A sum of squares for free fermions on a graph of seven sites and eleven bonds

The c are fermion operators, and n = c†c. There are N particles. Enclose the lowest eigenvalue E₀ of
  (a) H = −n₁ − n₂ + (2c†₁c₂ − 3c†₁c₃ − 3c†₂c₃ + 2c†₃c₄ + 2c†₃c₅ + 2c†₃c₆ + 2c†₃c₇ − 2c†₄c₅ − 2c†₄c₇ − 2c†₅c₆ − 2c†₆c₇ + h.c.); N = 2
  (b) H = −(2c†₁c₂ + 2c†₁c₃ + 2c†₂c₃ + c†₃c₄ + 2c†₃c₅ + c†₃c₆ + 2c†₃c₇ + c†₄c₅ + c†₄c₇ + c†₅c₆ + c†₆c₇ + h.c.); N = 2

Bounds are rounded outwards (lower ones down, upper ones up). Unless stated otherwise, percentages come from the rounded numbers as printed.

(a) The aim is to write the energy as a constant plus squares A†A, whose means cannot be negative. H is unchanged by complex conjugation and the site permutations (4 5 6 7), (1 2) and (4 6). Average the ground state over the group that these generate, and write ≃ between operators that then have equal means. Then H ≃ −2n₁ + 4c†₁c₂ − 12c†₁c₃ + 16c†₃c₄ − 16c†₄c₅. Take
  A₁ = 4c₁ + 3c₂ − 5c₃ − 2c₄ + 4c₅ − 7c₆
    A₁†A₁ = 16n₁ + 9n₂ + 25n₃ + 4n₄ + 16n₅ + 49n₆ + (12c†₁c₂ − 20c†₁c₃ − 8c†₁c₄ + 16c†₁c₅ − 28c†₁c₆ − 15c†₂c₃ − 6c†₂c₄ + 12c†₂c₅ − 21c†₂c₆ + 10c†₃c₄ − 20c†₃c₅ + 35c†₃c₆ − 8c†₄c₅ + 14c†₄c₆ − 28c†₅c₆ + h.c.) ≃ 25n₁ + 25n₃ + 69n₄ + 24c†₁c₂ − 70c†₁c₃ − 70c†₁c₄ + 50c†₃c₄ − 72c†₄c₅ + 28c†₄c₆
  A₂ = 10c†₁ − 2c†₂ + 9c†₃ − 6c†₄ − 7c†₅ − 7c†₆ − 6c†₇
    A₂†A₂ = 355 − 100n₁ − 4n₂ − 81n₃ − 36n₄ − 49n₅ − 49n₆ − 36n₇ + (20c†₁c₂ − 90c†₁c₃ + 60c†₁c₄ + 70c†₁c₅ + 70c†₁c₆ + 60c†₁c₇ + 18c†₂c₃ − 12c†₂c₄ − 14c†₂c₅ − 14c†₂c₆ − 12c†₂c₇ + 54c†₃c₄ + 63c†₃c₅ + 63c†₃c₆ + 54c†₃c₇ − 42c†₄c₅ − 42c†₄c₆ − 36c†₄c₇ − 49c†₅c₆ − 42c†₅c₇ − 42c†₆c₇ + h.c.) ≃ 355 − 104n₁ − 81n₃ − 170n₄ + 40c†₁c₂ − 144c†₁c₃ + 416c†₁c₄ + 468c†₃c₄ − 338c†₄c₅ − 168c†₄c₆
  (Σn − 2) ≃ −2 + 2n₁ + n₃ + 4n₄, whose mean is 0
Let W = 6A₁†A₁ + A₂†A₂ − 71(Σn − 2), and compare it with the energy term by term:
operator | coefficient in W | in 48H
c†₁c₂ | 6·24 + 40 = 184 | 192
c†₁c₃ | 6·(−70) − 144 = −564 | −576
c†₃c₄ | 6·50 + 468 = 768 | 768
c†₄c₅ | 6·(−72) − 338 = −770 | −768
n₁ | 6·25 − 104 − 71·2 = −96 | −96
c†₁c₄ | 6·(−70) + 416 = −4 | 0
n₃ | 6·25 − 81 − 71 = −2 | 0
n₄ | 6·69 − 170 − 71·4 = −40 | 0
c†₄c₆ | 6·28 − 168 = 0 | 0
1 | 355 − 71·(−2) = 497 | 0
So 48H ≃ W − 497 + 2n₃ + 40n₄ + 8c†₁c₂ − 12c†₁c₃ + 4c†₁c₄ + 2c†₄c₅. As ⟨W⟩ ≥ 0 and products of n's have means in [0, 1] and the other terms in [−½, ½], E₀ ≥ (−497 − 4 − 6 − 2 − 1)/48 = −85/8 = −10.625.

For an upper bound, fill the orthogonal orbitals (1, 1, 3, −2, −2, −2, −2) and (1, −1, 0, 0, 0, 0, 0). Then γᵢⱼ = ⟨c†ᵢcⱼ⟩ is the sum of vᵢvⱼ/|v|² over the orbitals v, so γ₁₁ = γ₂₂ = 29/54, γ₃₃ = 1/3, γ₄₄ = γ₅₅ = γ₆₆ = γ₇₇ = γ₄₅ = γ₄₇ = γ₅₆ = γ₆₇ = 4/27, γ₁₂ = −25/54, γ₁₃ = γ₂₃ = 1/9, γ₃₄ = γ₃₅ = γ₃₆ = γ₃₇ = −2/9. This gives 4·(−25/54) − 12·(1/9) + 16·(−2/9) − 16·(4/27) = −82/9 from the hopping and −2·(29/54) = −29/27 from the site terms. So ⟨H⟩ = −275/27 ≤ −10.1851.

Hence −10.625 ≤ E₀ ≤ −10.1851, a gap of 4.8% of the energy that the trial state gains by hopping (9.111). Numerically (uncertified) E₀ ≈ −10.1983, so the lower bound has 97% of the slack. Of the unrounded lower bound's slack in the ground state, in shares rounded to add up, the squares in turn hold 20%, 12%, and the leftover terms 68%.

(b) H is unchanged by complex conjugation and the site permutations (1 2), (4 6) and (5 7). Average the ground state over the group that these generate, and write ≃ between operators that then have equal means. Then H ≃ −4c†₁c₂ − 8c†₁c₃ − 4c†₃c₄ − 8c†₃c₅ − 8c†₄c₅. Take
  A₁ = c₅ − c₆
    A₁†A₁ = n₅ + n₆ − (c†₅c₆ + h.c.) ≃ n₄ + n₅ − 2c†₄c₅
  A₂ = 6c₁ − 2c₂ − 5c₃ + 2c₅ + 2c₆ + 2c₇
    A₂†A₂ = 36n₁ + 4n₂ + 25n₃ + 4n₅ + 4n₆ + 4n₇ − (12c†₁c₂ + 30c†₁c₃ − 12c†₁c₅ − 12c†₁c₆ − 12c†₁c₇ − 10c†₂c₃ + 4c†₂c₅ + 4c†₂c₆ + 4c†₂c₇ + 10c†₃c₅ + 10c†₃c₆ + 10c†₃c₇ − 4c†₅c₆ − 4c†₅c₇ − 4c†₆c₇ + h.c.) ≃ 40n₁ + 25n₃ + 4n₄ + 8n₅ − 24c†₁c₂ − 40c†₁c₃ + 16c†₁c₄ + 32c†₁c₅ − 20c†₃c₄ − 40c†₃c₅ + 16c†₄c₅ + 8c†₅c₇
  A₃ = 2c†₁ + 2c†₂ + 3c†₃ + 2c†₄ + 2c†₅ + 2c†₇
    A₃†A₃ = 29 − 4n₁ − 4n₂ − 9n₃ − 4n₄ − 4n₅ − 4n₇ − (4c†₁c₂ + 6c†₁c₃ + 4c†₁c₄ + 4c†₁c₅ + 4c†₁c₇ + 6c†₂c₃ + 4c†₂c₄ + 4c†₂c₅ + 4c†₂c₇ + 6c†₃c₄ + 6c†₃c₅ + 6c†₃c₇ + 4c†₄c₅ + 4c†₄c₇ + 4c†₅c₇ + h.c.) ≃ 29 − 8n₁ − 9n₃ − 4n₄ − 8n₅ − 8c†₁c₂ − 24c†₁c₃ − 16c†₁c₄ − 32c†₁c₅ − 12c†₃c₄ − 24c†₃c₅ − 16c†₄c₅ − 8c†₅c₇
  (Σn − 2) ≃ −2 + 2n₁ + n₃ + 2n₄ + 2n₅, whose mean is 0
Let W = 32A₁†A₁ + A₂†A₂ + A₃†A₃ − 16(Σn − 2):
operator | in W | in 8H
c†₁c₂ | −24 − 8 = −32 | −32
c†₁c₃ | −40 − 24 = −64 | −64
c†₃c₄ | −20 − 12 = −32 | −32
c†₃c₅ | −40 − 24 = −64 | −64
c†₄c₅ | 32·(−2) + 16 − 16 = −64 | −64
n₅ | 32 + 8 − 8 − 16·2 = 0 | 0
n₄ | 32 + 4 − 4 − 16·2 = 0 | 0
n₁ | 40 − 8 − 16·2 = 0 | 0
c†₁c₅ | 32 − 32 = 0 | 0
c†₁c₄ | 16 − 16 = 0 | 0
n₃ | 25 − 9 − 16 = 0 | 0
c†₅c₇ | 8 − 8 = 0 | 0
1 | 29 − 16·(−2) = 61 | 0
So 8H ≃ W − 61. As ⟨W⟩ ≥ 0, E₀ ≥ −61/8 = −7.625.

For an upper bound, fill the orthogonal orbitals (2, 2, 0, −1, −1, −1, −1) and (1, 1, 2, 1, 1, 1, 1). Then γ₁₁ = γ₂₂ = γ₁₂ = 13/30, γ₃₃ = 2/5, γ₄₄ = γ₅₅ = γ₆₆ = γ₇₇ = γ₄₅ = γ₄₇ = γ₅₆ = γ₆₇ = 11/60, γ₁₃ = γ₂₃ = γ₃₄ = γ₃₅ = γ₃₆ = γ₃₇ = 1/5. This gives −4·(13/30) − 20·(1/5) − 8·(11/60) = −36/5 from the hopping. So ⟨H⟩ = −36/5 = −7.2.

Hence −7.625 ≤ E₀ ≤ −7.2, a gap of 5.9% of the energy that the trial state gains by hopping (7.2). Numerically E₀ ≈ −7.2955, so the lower bound has 78% of the slack. The squares hold 9%, 1%, 90%.